Casimir inequalities for a spin-(½, 1, ½) Heisenberg strip with three sites, one hexagon and one octagon per cell

Each cell n ∈ ℤ has spins aₙ, bₙ and cₙ of lengths ½, 1 and ½ (ħ = 1), and

H = Σₙ [aₙ·bₙ + bₙ·aₙ₊₁ + aₙ·cₙ + cₙ·aₙ₊₂].

Bound the ground-state energy per cell, e, in exact rationals by adding angular momenta.

Bounds and percentage ranges are rounded outwards (lower ends down, upper ends up), but a fraction's decimal after ≈ is rounded to the nearest. The gap and percentages come from the printed bounds.

Averaged over n, let x = ⟨aₙ·bₙ + bₙ·aₙ₊₁⟩/2 and y = ⟨aₙ·cₙ + cₙ·aₙ₊₂⟩/2, so that e = 2x + 2y. A block here is two groups of spins, with one coupling inside each and one between them. The pairs in a group of total length A add up to [A(A + 1) − Σs(s + 1)]/2, and groups of lengths A ≥ B have a scalar product in [−B(A + 1), AB]. A block's lowest level, averaged over its images under the lattice's symmetries, is a linear inequality on the means, and a linear program combines these.

Single bonds give x ≥ −1 and y ≥ −3/4, so e ≥ −2 − 3/2 = −7/2 = −3.5.

Blocks of three spins:
- a₁·(b₁ + c₁) ≥ −½×(3/2 + 1), so x + y ≥ −5/4 (the last optimum had −7/4).
Then e = 2(x + y) ≥ −5/2 = −2.5. An optimal point is x = −3/4, y = −1/2.

Blocks of four spins:
- a₂·(b₁ + b₂ + c₂) ≥ −½×(5/2 + 1), so 2x + y ≥ −7/4 (was −2).
- a₃·(c₁ + b₂ + c₃) ≥ −½×(2 + 1), so x + 2y ≥ −3/2 (was −7/4).
Then e = (2/3)(2x + y) + (2/3)(x + 2y) ≥ −7/6 − 1 = −13/6 ≈ −2.1667. An optimal point is x = −2/3, y = −5/12.

Blocks of five spins:
- a₃·(c₁ + b₂ + b₃ + c₃) ≥ −½×(3 + 1), so x + y ≥ −1 (was −13/12).
Then e = 2(x + y) ≥ −2. An optimal point is x = −3/4, y = −1/4. Such blocks of six gain nothing in x and y alone.

All two-group blocks of up to six among nine consecutive spins (ordered a₁, b₁, c₁, a₂, …), with 16 unknowns, stay at −2.

From above, take products of blocks in which two groups at full length are coupled to their least total spin. The projection theorem gives the moments, and a bond between blocks has their product. Periods of 1, 2 and 3 cells were searched.
- Single spins, repeated every cell: point a₁ up and b₁, c₁ down. Then x = −1/2 and y = −1/4, so e ≤ −3/2 = −1.5.
- Pairs: nothing lower was found.
- Up to five spins, repeated every three cells: couple b₁ + b₂ + c₂ (spin 5/2) with a₂ to total spin 2, pointing down, so that, for example, ⟨b₁·a₂⟩ = −7/10, ⟨a₂·c₂⟩ = −7/20, ⟨bᶻ₁⟩ = −14/15, ⟨cᶻ₂⟩ = −7/15 and ⟨aᶻ₂⟩ = 1/3; couple c₁ + b₃ + c₃ (spin 2) with a₃ to total spin 3/2, pointing down, so that, for example, ⟨a₃·b₃⟩ = −3/4, ⟨c₁·a₃⟩ = −3/8, ⟨bᶻ₃⟩ = −9/10, ⟨cᶻ₁⟩ = −9/20 and ⟨aᶻ₃⟩ = 3/10; point a₁ up. Then x = (−7/15 − 2×7/10 − 3/4 − 7/25 − 9/20)/6 = −251/450 and y = (−9/40 − 7/20 − 2×3/8 − 7/30 − 3/20)/6 = −41/144, so e ≤ −337/200 = −1.685.

Numerically, locally translation-invariant density matrices on 9 spins certify e ≥ −1.972 (0.5 s for the best cluster tried), and a matrix-product state of bond dimension 32 certifies e ≤ −1.953 (0.9 s). The gap between the rational bounds −2 and −337/200 is 0.315, about 16% of |e| ≈ 1.953. By the numerical bounds, the rational lower bound's own error is 8 to 15% of that gap.

The matrix-product state has x = −0.657 and y = −0.320 (uncertified).

With coupling J on the y bonds, e = 2x + 2Jy. Other blocks then matter too:
- a₂·(b₁ + b₂) ≥ −½×(2 + 1), so x ≥ −3/4.
- c₁·(a₁ + a₃) ≥ −½×(1 + 1), so y ≥ −1/2.

J | optimal x, y | e ≥
0 to 1 | −3/4, −1/4 | −3/2 − (1/2)J
1 to 4 | −1/2, −1/2 | −1 − J